Stark shift of glyoxylic acid at 5 kV/cm

Treat glyoxylic acid (SMILES O=CC(=O)O), with the dihedrals O(terminal)–C–C–O near 180° and O–C–O–H near 0°, as a rigid rotor with principal axes a, b and c, ignoring nuclear spin and any torsion or inversion (whose tunnelling can average away a component of a real dipole). Its calculated dipole (B3LYP/def2-SVPD) is 1.21 D along the a axis and 0.26 D along the b axis. With no angular momentum about the field, a state is a function of the field's direction n = (x, y, z) in the frame (a, b, c). In GHz, with its rounded rotational constants, a coupling of 0.5034 per D·kV/cm and L = −i n×∇ on the unit sphere,

H = 11 L_x² + 4.44 L_y² + 3.16 L_z² − 3.05x − 0.65y.

Bound its lowest eigenvalue E, and how well 5 kV/cm orients the dipole. All claims are about this model, not about experiment.

Bounds, including derived ones and any figure marked "at least", are rounded outwards (lower ones down, upper ones up), and the field term's minimum is rounded down. Gaps and percentages come from the printed bounds.

The field term alone gives E ≥ −3.11850. To use the kinetic energy, take Barta's bound E ≥ min Hψ/ψ with ψ = exp(k·n). The linear part of this local energy is (7.6k_x − 3.05)x + (14.16k_y − 0.65)y, when k_z = 0, and the rest is −11(n×k)_x² − 4.44(n×k)_y² − 3.16(n×k)_z². Cancelling the linear part, with k ≈ (0.401, 0.0459, 0), proves E ≥ −0.739. The better choice k = (0.35, 0.04, 0) has

Hψ/ψ ≈ −0.39x − 0.0836y − 0.0051x² + 0.0885xy − 0.3871y² − 0.5615z².

Add 0.562(x² + y² + z² − 1), which is zero, and complete the squares:

0.5569(x + 0.07943y − 0.3501)² + 0.1714(y − 0.1535)² + 0.0005z² − 0.6343.

Done in exact fractions, this gives E ≥ −0.635.

From above, k = (0.386, 0.045, 0) has |⟨n⟩| = coth 2|k| − 1/(2|k|) = 0.249209, with |k| = 0.388614, and energy (0.249209/0.388614)(3.8·0.386² + 7.08·0.045² − 3.05·0.386 − 0.65·0.045). Hence E ≤ −0.4014.

For a convergent ladder, keep the spherical harmonics up to J, and within the rest replace the field term by its minimum, about −3.11850. That lowers H and leaves only shell J + 1 coupled; higher shells lie above 3.16(J + 2)(J + 3) − 3.11850. At J = 0 the coupled levels solve E = −3.05²/[3(4.482 − E)] − 0.65²/[3(11.042 − E)], the rest of shell 1 lies at 12.322, and the bound is the least of all these.

J | lower | Ritz (upper) | gap/|E| | time
0 | −0.62 | 0 | 154% | 5 ms
1 | −0.4035 | −0.3974 | 1.5% | 4 ms
2 | −0.402642 | −0.402628 | 0.0035% | 4 ms
3 | −0.40264059 | −0.40264057 | 5.0×10⁻⁶% | 5 ms

So the exponentials miss E by 58% from below and 0.31% from above, and the ladder passes them at J = 0 and J = 2. Second-order perturbation theory, −(3.05²/7.6 + 0.65²/14.16)/3 = −0.4180, is too low by at least 0.015. Harmonic libration about the field, with quanta 4.439 and 5.429, gives half their sum less 3.11850, or 1.8155, too high by at least 2.2. Taken alone, the dipole along a gives [−0.39323, −0.39322] and the dipole along b gives [−0.0099411, −0.0099410]; their sum is too low by at least 0.00052.

E is concave in the field, and its slope against the relative field is −√(3.05² + 0.65²)⟨cos⟩, for the angle between dipole and field. At 4.95 and 5.05 kV/cm it is at least −0.394904 and −0.410445, against at most −0.40264 midway. So (−0.394904 + 0.40264)/0.01 ≤ √(3.05² + 0.65²)⟨cos⟩ ≤ (−0.40264 + 0.410445)/0.01, and for glyoxylic acid ⟨cos⟩ lies in [0.2480, 0.2503]. The last Ritz state has ⟨n⟩ = (0.249, 0.029, 0), uncertified, for a dipole along (0.978, 0.208, 0). The next eigenvalue of this H, 7.6 above E without a field, lies in [7.823399, 7.823401] by the last row's matrices, which is 8.22603 to 8.22605 above it.

Gaps and ratios use the printed bounds unless stated. Intermediate decimals and uncertified values are each rounded from full precision. The comparisons with E use the table's best bounds, which are tighter than the worked exponentials'.